Proving the ground-state spin of a dimer of edge-sharing t₂g ions with seven electrons as the hopping varies

The cluster has six orbitals and seven electrons, with model parameters in eV:
- ion A: orbitals xz, yz and xy at ε = 0, with xy raised by 1; U = 1.5, J = 0.3
- ion B: orbitals xz, yz and xy at ε = −2, with xy raised by 1; U = 1.5, J = 0.3
Each atom has Σ εᵢnᵢ + U Σ nᵢ↑nᵢ↓, plus Kanamori's (U − 5J/2)nᵢnⱼ − 2J Sᵢ·Sⱼ + J(c†ᵢ↑c†ᵢ↓cⱼ↓cⱼ↑ + h.c.) for each pair of its orbitals. The hopping −t Σσ (c†ᵢσ cⱼσ + h.c.) has t = 1.4 for A(xy)–B(xy); t = −0.2 for A(xz)–B(yz) and A(yz)–B(xz).

Let H(λ) be this Hamiltonian with every hopping multiplied by λ. E(S) is the finite model's lowest energy with seven electrons and total spin S. Which spin is lowest at each point of 0.4 ≤ λ ≤ 1?

Lower bounds are rounded down, intervals where the spin is proved are rounded inwards, and those that contain a crossing outwards. Percentages come from the printed intervals.

Values on a grid prove nothing in between, but each E is a minimum of functions linear in λ, and so is concave. It therefore lies above the chord through any two lower bounds, between their points, and below the straight line ⟨H(λ)⟩ of any one trial state, whose slope is that state's hopping energy per unit λ. The lower bounds below come from verified Cholesky factorizations (the numbers of multiplets are 210 for S = 1/2 and 84 for S = 3/2; 0.07 s in all), and the lines from the lowest state at each point, rounded upwards.

λ | E(1/2) ≥ | line above E(1/2) | E(3/2) ≥ | line above E(3/2) | other spins ≥
0.4 | 0.3441 | 0.7758 − 1.0789λ | 0.0918 | 0.6669 − 1.4373λ | 0.8968
0.685 | −0.3220 | 1.4448 − 2.5789λ | −0.3239 | 0.6884 − 1.4775λ | 0.8906
0.7 | −0.3608 | 1.4554 − 2.5943λ | −0.3460 | 0.6896 − 1.4793λ | 0.8902
1 | −1.1770 | 1.6504 − 2.8272λ | −1.0251 | 1.6096 − 2.6346λ | 0.8801

The lines above E(1/2) from λ = 0.7 and 1 meet at λ ≈ 0.83727, at a height of −0.7167. The nearest rival chord, under E(3/2), is at −0.6567 there and clears both ends too, so S = 1/2 on that whole interval. Between λ = 0.4 and 0.685, the chord under E(1/2) minus the line 0.6669 − 1.4373λ above E(3/2) goes from 0.25212 to −0.0043495, which gives S = 3/2 from 0.4 up to 0.680. Between λ = 0.7 and 0.685, the chord under E(3/2) minus the line 1.4554 − 2.5943λ above E(1/2) goes from 0.01461 to −0.0022045, which gives S = 1/2 from 0.7 down to 0.687. The points were chosen one at a time, each near the middle of a long stretch that was still open. Using every interval's chords and the lines from its two ends, they decide this much:

point added | proved | share of the range left open
0.4 and 1 | S = 3/2 on (0.4, 0.629); S = 1/2 on (0.843, 1) | 36%
0.7 | S = 3/2 on (0.4, 0.6828); S = 1/2 on (0.6872, 1) | 0.73%
0.685 | S = 3/2 on (0.4, 0.68655); S = 1/2 on (0.68695, 1) | 0.067%

The quartet and the doublet cross somewhere in 0.68655 ≤ λ ≤ 0.68695. At λ = 0.685 their lines' slopes are −1.4775 and −2.5789, so raising λ favours the doublet.